Is there a gap in a weighted Motzkin chain?

Each site of an infinite chain has the states |0⟩, |u⟩, |d⟩, and H = Σhᵢ, where hᵢ acts on 2 consecutive sites as P₁ + P₂ + P₃, with orthogonal projectors on
P₁: 2|0u⟩ − 3|u0⟩
P₂: 2|d0⟩ − 3|0d⟩
P₃: |00⟩ − |ud⟩
Bound Δ, the infimum of the positive spectrum over all finite defects and domain walls between zero-energy states.

All bounds are rounded outwards (lower ones down, upper ones up). The percentage width comes from the printed bounds.

The moves conserve the count N(u) − N(d). Up to period 3, the repeating patterns on which no term acts are u and d.

Upper bounds. H maps a finite defect in such patterns only to other shapes and positions of it, and any positive level among these is at least Δ (z is the Bloch phase per step, tried at ±1). A search of hundreds of defects for low levels gave this example:
- …uuu 0 uuu… only hops, in steps of 1. On it 13H = 13 − 6z − 6z⁻¹. At z = 1 this is 1/13.

On 3 sites, h₁+h₂ splits the strings on which it acts into connected classes:
000 0ud u0d ud0: [[26,−13,0,−13], [−13,21,−12,0], [0,−12,36,−12], [−13,0,−12,21]]/26, eigenvalues 0, 21/26, 31/26, 2
00u 0u0 u00 uud udu (and 1 more with this spectrum): [[21,−12,0,0,−13], [−12,26,−12,0,0], [0,−12,31,−13,0], [0,0,−13,13,0], [−13,0,0,0,13]]/26, characteristic polynomial x(338x⁴ − 1352x³ + 1787x² − 870x + 115), eigenvalues 0, 0.207, 0.709, 1.29, 1.79
0uu u0u uu0 (and 1 more with this spectrum): [[4,−6,0], [−6,13,−6], [0,−6,9]]/13, eigenvalues 0, 7/13, 19/13
0du d0u du0: [[9,−6,0], [−6,8,−6], [0,−6,9]]/13, eigenvalues 0, 9/13, 17/13

Lower bounds. Let εₘ be the least nonzero level of m consecutive terms with open ends. Terms more than 1 apart commute, so their products are ≥ 0, and ‖h‖ ≤ 1. Squaring the block and adding its translates, as Knabe did, then gives Δ ≥ (mεₘ − 1)/(m − 1), which no length below makes positive. More flexibly, a semidefinite program makes Σᵢⱼhᵢhⱼ/(m − |i − j|) − γΣhᵢ/m + Y⊗1 − 1⊗Y ≥ 0 on the block, where Y acts on the excited states of m − 1 terms, within each class of strings that they connect. Over all translates Y cancels and only distant products are missing, so H² ≥ γH and Δ ≥ γ.
m | largest matrix | εₘ ≥ | in the class of | unknowns in Y | γ | seconds
2 | 5 | 0.2073 | 00u | 3 | fails (≈ −0.56) | 0.02
3 | 12 | 0.1158 | 000u | 35 | fails (≈ −0.019) | 0.03
4 | 30 | 0.0848 | 0000u | 300 | 0.0242 | 0.2
5 | 76 | 0.0678 | 00000u | 2394 | 0.0282 | 4
6 | 196 | 0.0579 | 000000u | – | not run | 0.2

What mattered at m = 4. Each version of that inequality is limited by a worst block state (uncertified), whose products at distance 0, 1, … add up to about the best γ, in units of its energy. With Y = 0 it has 15, 35, 35, 15% of its energy on successive terms (averaged over degenerate states), whereas Y forces equal shares.
version | % of its energy in the leading parts of h | products by distance | γ
Y = 0 | P₁: 39.6, P₂: 39.6, P₃: 20.8 | 1.000, −1.279, 0.097, 0.002 | none
no products beyond distance 1 | P₁: 36, P₂: 36, P₃: 28 | 1.000, −1.165 | none
full | P₁: 41, P₂: 41, P₃: 18 | 1.0000, −1.0417, 0.0651, 0.0009 | 0.0242

So 0.0282 ≤ Δ ≤ 1/13, a width of 63% of the upper bound.